Rabi model with a Kerr term: fourth level of a sector

A doublet (σz = ±1, σ₊ = σ₋† = |↑⟩⟨↓|) couples to an untruncated oscillator a. In units of a's quantum,
H = a†a + 1.5σz + 0.5a†²a² + 1.5(a + a†)(σ₊ + σ₋).
Enclose the fourth-lowest eigenvalue E among the states that H connects to |0,↑⟩ (no quanta).

Bounds are rounded outwards (lower ones down, upper ones up). Gaps come from the printed numbers.

aσ₋ annihilates |0,↑⟩, and a†σ₋ and a†σ₊ alternately generate |0,↑⟩, |1,↓⟩, |2,↑⟩, |3,↓⟩, |4,↑⟩, …. In this chain d(n) = ⟨n|H|n⟩ and β(n) = ⟨n−1|H|n⟩², counting sites from 0.
|2j,↑⟩: d(2j) = 2j + 1.5 + 0.5(2j)(2j−1) = 2j² + j + 1.5, β(2j) = 2.25(2j).
|2j+1,↓⟩: d(2j+1) = (2j+1) − 1.5 + 0.5(2j+1)(2j) = 2j² + 3j − 0.5, β(2j+1) = 2.25(2j+1).
Thus d = 1.5, −0.5, 4.5, 4.5, 11.5, 13.5, 22.5, 26.5, … and β = 0, 2.25, 4.5, 6.75, 9, 11.25, 13.5, 15.75, ….

For any weight q > 0, a link can lower the energy by at most qψ(n)² + (β/q)ψ(n−1)², by a completed square. So H ≥ diag R, with R(n) = d(n) − q(n) − β(n+1)/q(n+1) and q(0) = 0. For the tail, q(2j) = 2(2j) and q(2j+1) = 2j+1 give
R(2j) = 2j² + j + 1.5 − 2(2j) − 2.25 = 2j² − 3j − 0.75,
R(2j+1) = 2j² + 3j − 0.5 − (2j+1) − 1.125 = 2j² + j − 2.625.
Beyond site 7, R(n) ≥ R(8) = 19.25 ≥ x = 6.544, so there the pivots of H − x, eliminated inwards by p(n) = d(n) − x − β(n+1)/p(n+1), are at least q(n). From q(8) = 16, rounding down:
p(7): 19.956 − 18/16 → 18.831
p(6): 15.956 − 15.75/18.831 → 15.119
p(5): 6.956 − 13.5/15.119 → 6.063
p(4): 4.956 − 11.25/6.063 → 3.1
p(3): −2.044 − 9/3.1 → −4.948
p(2): −2.044 + 6.75/4.948 → −0.68
p(1): −7.044 + 4.5/0.68 → −0.427
p(0): −5.044 + 2.25/0.427 → 0.225
With three negative pivots, Sylvester's law of inertia allows at most three levels below x, so E ≥ 6.544.

Cutting the chain after site 7 can only raise each level (Ritz). At x = 6.546, rounding up:
p(7): 19.954 → 19.954
p(6): 15.954 − 15.75/19.954 → 15.165
p(5): 6.954 − 13.5/15.165 → 6.064
p(4): 4.954 − 11.25/6.064 → 3.099
p(3): −2.046 − 9/3.099 → −4.95
p(2): −2.046 + 6.75/4.95 → −0.682
p(1): −7.046 + 4.5/0.682 → −0.447
p(0): −5.046 + 2.25/0.447 → −0.012
Four are negative, so E < 6.546.

Likewise, with more digits and enough sites to converge, for levels 1 to 5:
level | uncoupled | lower | upper
1 | −0.5 | −1.9901 | −1.9900
2 | 1.5 | 1.4201 | 1.4202
3 | 4.5 | 2.5045 | 2.5046
4 | 4.5 | 6.5455 | 6.5456
5 | 11.5 | 9.6860 | 9.6861
Levels 2 and 3 stay at least 1.08 apart.

Levels 3 to 5 have the mean spacing D ≈ 3.59. Each row is a separate certificate, whose pivots keep more digits than the worked ones.
last site kept | lower (pivots) | upper (chain cut there) | gap/D | time
3 | 1.25 (tail) | 7.42 | 1.7 | 3 ms
4 | 6.48 | 6.78 | 0.084 | 3 ms
5 | 6.534 | 6.581 | 0.013 | 3 ms
6 | 6.5412 | 6.5477 | 0.0018 | 3 ms
8 | 6.5455420 | 6.5455473 | 1.5e-6 | 3 ms
9 | 6.545546026 | 6.545546065 | 1.1e-8 | 3 ms
(tail): set by the least R further out.

The uncertified eigenvector's largest weights are 58% on |2,↑⟩, 16% on |3,↓⟩ and 15% on |4,↑⟩, with ⟨a†a⟩ ≈ 2.54 and ⟨σz⟩ ≈ 0.470.